A particle in a convex octagon

The vertices are A(3, 0), B(4, 0), C(6, 1), D(6, 5), E(5, 6), F(1, 6), G(0, 2) and H(0, 1). Bound the lowest eigenvalue λ of the continuum −∇² with hard walls.

Bounds are rounded outwards (lower ones down, upper ones up), and mean energies are rounded up. Gaps and errors come from the printed bounds.

Each side has a linear function d that vanishes on it, and a point's distance from it is d/|∇d|.

side | function | length | value at (3, 3) | length/distance
AB | d₁ = y | 1 | 3 | 1/3
BC | d₂ = 2y + 4 − x | √5 | 7 | 5/7
CD | d₃ = 6 − x | 4 | 3 | 4/3
DE | d₄ = 11 − x − y | √2 | 5 | 2/5
EF | d₅ = 6 − y | 4 | 3 | 4/3
FG | d₆ = 4x + 2 − y | √17 | 11 | 17/11
GH | d₇ = x | 1 | 3 | 1/3
HA | d₈ = x + 3y − 3 | √10 | 9 | 10/9

The area is S = 31, the perimeter P = 20.936, and the last column adds up to Q = 7.1042. As 13d₃ + 3d₆ + d₈ = 81, the inradius is R ≤ 81/(13 + 3√17 + √10) ≤ 2.839. With j = 2.4048255… the first zero of J₀, the classical inequalities for convex regions give:

name | inequality | bound
Hersch | λ ≥ (π/2R)² | 0.3061
Makai | λ ≥ (πP/4S)² | 0.2813
Faber–Krahn | λ ≥ πj²/S | 0.5860
Pólya–Szegő | λ ≤ j²Q/2S | 0.6627
Pólya | λ ≤ (πP/2S)² | 1.126

Next, |∇ψ|² = (∂yψ)² + (∂xψ)². The longest chords in these directions are 6×(0, 1) (between B and (4, 6)) and 6×(1, 0) (between H and C). On a chord t×v, the squared derivative along v costs at least π²/t², so λ ≥ π²(1/36 + 1/36) ≥ 0.5483.

Barta's bound is the infimum of −∇²φ/φ for a positive φ. With φ = d₁^0.1 d₂^0.4 d₃^0.8 d₄^0.3 d₅^0.8 d₆^0.7 d₇^0.3 d₈^0.8 that ratio is

0.09/d₁² + 1.2/d₂² + 0.16/d₃² + 0.42/d₄² + 0.16/d₅² + 3.57/d₆² + 0.21/d₇² + 1.6/d₈² − 0.16/(d₁d₂) + 0.06/(d₁d₄) + 0.16/(d₁d₅) + 0.14/(d₁d₆) − 0.48/(d₁d₈) − 0.64/(d₂d₃) + 0.24/(d₂d₄) + 1.28/(d₂d₅) + 3.36/(d₂d₆) + 0.24/(d₂d₇) − 3.2/(d₂d₈) − 0.48/(d₃d₄) + 4.48/(d₃d₆) + 0.48/(d₃d₇) + 1.28/(d₃d₈) − 0.48/(d₄d₅) + 1.26/(d₄d₆) + 0.18/(d₄d₇) + 1.92/(d₄d₈) − 1.12/(d₅d₆) + 3.84/(d₅d₈) − 1.68/(d₆d₇) − 1.12/(d₆d₈) − 0.48/(d₇d₈).

Exact Bernstein coefficients on 18 triangles show it to be at least 0.478. At (3.1, 3), where d = (3, 6.9, 2.9, 4.9, 3, 11.4, 3.1, 9.1), it is 0.4797. This bound is below Faber–Krahn's.

Crouzeix–Raviart elements prove λ₂ ≥ 1.48, so Temple's bound is mean − variance/(1.48 − mean). The trial states are d₁d₂d₃d₄d₅d₆d₇d₈ times a polynomial. The mean energy and variance below belong to the polynomial that is best for Temple, and Rayleigh's upper bound has its own.

degree | terms | mean | variance | Temple | Rayleigh | gap/Rayleigh | time
0 | 1 | 0.71953 | 0.2478 | 0.3936 | 0.71953 | 45% | 6 ms
1 | 3 | 0.7230 | 0.24866 | 0.3945 | 0.6911 | 43% | 7 ms
2 | 6 | 0.6990 | 0.2201 | 0.4171 | 0.6454 | 35% | 8 ms
4 | 15 | 0.7159 | 0.1857 | 0.4728 | 0.6238 | 24% | 20 ms
6 | 28 | 0.7236 | 0.16104 | 0.5106 | 0.6162 | 17% | 20 ms
8 | 45 | 0.72775 | 0.145 | 0.5349 | 0.6132 | 13% | 40 ms

Lehmann–Goerisch with 1066 quintic finite-element functions gives 0.6105421 ≤ λ ≤ 0.6105427. Measured from the latter, Temple's error at degree 8 is about 28 times Rayleigh's. At G, with 166.0°, ψ grows as r^1.08, but these polynomials as r².